Four particles on a line with contact forces, of masses 1, 1, 1 and ∞

In the 1D continuum (ħ = 1), four particles with masses 1, 1, 1 and ∞ have
H = p₁²/2 + p₂²/2 + p₃²/2 − δ(x₁₂) − 6δ(x₁₃) − δ(x₁₄) − 6δ(x₂₃) − δ(x₂₄) − δ(x₃₄).
E is the bottom of the spectrum, with particle 4 fixed, with no exchange symmetry imposed. Here xᵢⱼ = xᵢ − xⱼ.

Final and intermediate bounds are rounded outwards (lower ones down, upper ones up). Percentage gaps come from the printed bounds.

1. Pairs. If the momentum k is conjugate to a separation x, the lowest level of ak² − gδ(x) is −g²/(4a). A sum of such terms is at least the sum of their minima, and repulsions can be dropped. If each particle splits its kinetic energy equally among its pairs, they get a = 1/3, 1/3, 1/6, 1/3, 1/6, 1/6, and E ≥ −(1/(1/3) + 2·36/(1/3) + 3/(1/6))/4 = −59.25.

2. Local energy. The kinks of ψ = exp(−(1/2)(|x₁₂| + 6|x₁₃| + 2|x₁₄| + 6|x₂₃| + 2|x₂₄| + 2|x₃₄|)) cancel every δ. With the particles in a given order, ψ decays along each gap at a rate that sums the coefficients across it. Let Q = Σ (change of rate at a particle)²/(its mass). With rates in units of 1/2, Hψ/ψ = −(1/8)Q. Up to symmetry the orders are
1234: rates 9, 16, 6; Q = 9² + 7² + 10² = 230
1243: rates 9, 16, 14; Q = 9² + 7² + 14² = 326
1324: rates 9, 11, 6; Q = 9² + 2² + 5² = 110
1342: rates 9, 11, 9; Q = 9² + 2² + 9² = 166
1423: rates 9, 11, 14; Q = 9² + 3² + 14² = 286
3124: rates 14, 11, 6; Q = 14² + 3² + 5² = 230
By Barta's inequality the worst order, 1243, gives E ≥ −(1/8)·326 = −40.75.

3. The same ψ as a trial state. An order's weight is its relative multiplicity (1 unless marked) over the product of its rates:
Σ weights = 1/864 + 1/2016 + 1/594 + 1/891 + 1/1386 + 1/924 = 625/99792 ≤ 0.0062631,
Σ weights·Q = 230/864 + 326/2016 + 110/594 + 166/891 + 286/1386 + 230/924 ≥ 1.2546,
so E ≤ −(1/8)·1.2546/0.0062631 ≤ −25.03.

Result: −40.75 ≤ E ≤ −25.03. Relative to the trial state's total binding, 25.03, the gaps are 137% (equal shares) and 62.8% (local energy). Orders equivalent to 1243 hold 7.9% of ψ², and those equivalent to 1324, with the largest weight, hold 26.9%.

The same argument bounds each pair of fragments. Their largest Q add up to one of these values, each shown for one split:
234 and 1: 8² + 8² = 128
124 and 3: 3² + 3² = 18
123 and 4: 7² + 5² + 12² = 218
34 and 12: 2² + 1² + 1² = 6
24 and 13: 2² + 6² + 6² = 76
So the break-up threshold is at least −(1/8)·218 = −27.25, which is too low for −25.03 to prove binding.

Second case. Four particles with masses 1, 1, 1 and ∞ have
H = p₁²/2 + p₂²/2 + p₃²/2 − 6δ(x₁₂) − 3δ(x₁₃) − 2δ(x₁₄) − 3δ(x₂₃) − 2δ(x₂₄) − δ(x₃₄).

1. Pairs. If each particle splits its kinetic energy equally among its pairs, they get a = 1/3, 1/3, 1/6, 1/3, 1/6, 1/6, and E ≥ −(36/(1/3) + 2·9/(1/3) + 2·4/(1/6) + 1/(1/6))/4 = −54.

2. Local energy. The kinks of ψ = exp(−(1/2)(6|x₁₂| + 3|x₁₃| + 4|x₁₄| + 3|x₂₃| + 4|x₂₄| + 2|x₃₄|)) cancel every δ. With rates in units of 1/2, Hψ/ψ = −(1/8)Q. Up to symmetry the orders are
1234: rates 13, 14, 10; Q = 13² + 1² + 4² = 186
1243: rates 13, 14, 8; Q = 13² + 1² + 8² = 234
1324: rates 13, 15, 10; Q = 13² + 2² + 5² = 198
1342: rates 13, 15, 13; Q = 13² + 2² + 13² = 342
1423: rates 13, 15, 8; Q = 13² + 7² + 8² = 282
3124: rates 8, 15, 10; Q = 8² + 7² + 5² = 138
By Barta's inequality the worst order, 1342, gives E ≥ −(1/8)·342 = −42.75.

3. The same ψ as a trial state.
Σ weights = 1/1820 + 1/1456 + 1/1950 + 1/2535 + 1/1560 + 1/1200 = 107/29575 ≤ 0.0036180,
Σ weights·Q = 186/1820 + 234/1456 + 198/1950 + 342/2535 + 282/1560 + 138/1200 ≥ 0.79513,
so E ≤ −(1/8)·0.79513/0.0036180 ≤ −27.47.

Result: −42.75 ≤ E ≤ −27.47. Relative to the trial state's total binding, 27.47, the gaps are 96.6% (equal shares) and 55.6% (local energy). Orders equivalent to 1342 hold 10.9% of ψ², and those equivalent to 3124, with the largest weight, hold 23.0%.

The same argument bounds each pair of fragments. Their largest Q add up to one of these values, each shown for one split:
234 and 1: 7² + 5² = 74
124 and 3: 10² + 10² = 200
123 and 4: 9² + 9² = 162
34 and 12: 2² + 6² + 6² = 76
24 and 13: 4² + 3² + 3² = 34
So the break-up threshold is at least −(1/8)·200 = −25, and the cluster is bound by at least 2.47.

Third case. Four particles with masses 1, 1, 1 and ∞ have
H = p₁²/2 + p₂²/2 + p₃²/2 − 2δ(x₁₂) − 2δ(x₁₃) − δ(x₁₄) − 2δ(x₂₃) − δ(x₂₄) − 2δ(x₃₄).

1. Pairs. If each particle splits its kinetic energy equally among its pairs, they get a = 1/3, 1/3, 1/6, 1/3, 1/6, 1/6, and E ≥ −(3·4/(1/3) + 2/(1/6) + 4/(1/6))/4 = −18.

2. Local energy. The kinks of ψ = exp(−(|x₁₂| + |x₁₃| + |x₁₄| + |x₂₃| + |x₂₄| + 2|x₃₄|)) cancel every δ. With rates in units of 1, Hψ/ψ = −(1/2)Q. Up to symmetry the orders are
1234: rates 3, 4, 4; Q = 3² + 1² = 10
1243: rates 3, 4, 4; Q = 3² + 1² + 4² = 26
1324: rates 3, 5, 4; Q = 3² + 2² + 1² = 14
1342: rates 3, 5, 3; Q = 3² + 2² + 3² = 22
1423: rates 3, 5, 4; Q = 3² + 1² + 4² = 26
3124: rates 4, 5, 4; Q = 4² + 1² + 1² = 18
By Barta's inequality a worst order, 1243, gives E ≥ −(1/2)·26 = −13.

3. The same ψ as a trial state.
Σ weights = 1/48 + 1/48 + 1/60 + 1/45 + 1/60 + 1/80 = 79/720 ≤ 0.10973,
Σ weights·Q = 10/48 + 26/48 + 14/60 + 22/45 + 26/60 + 18/80 = 767/360 ≥ 2.1305,
so E ≤ −(1/2)·2.1305/0.10973 ≤ −9.70.

Result: −13 ≤ E ≤ −9.70. Relative to the trial state's total binding, 9.70, the gaps are 85.6% (equal shares) and 34.0% (local energy). Orders equivalent to 1243 hold 19.0% of ψ², and those equivalent to 1342, with the largest weight, hold 20.3%.

The same argument bounds each pair of fragments. Their largest Q add up to one of these values, each shown for one split:
234 and 1: 2² + 3² = 13
124 and 3: 2² + 2² = 8
34 and 12: 2² + 1² + 1² = 6
24 and 13: 1² + 1² + 1² = 3
So the break-up threshold is at least −(1/2)·13 = −6.5, and the cluster is bound by at least 3.2.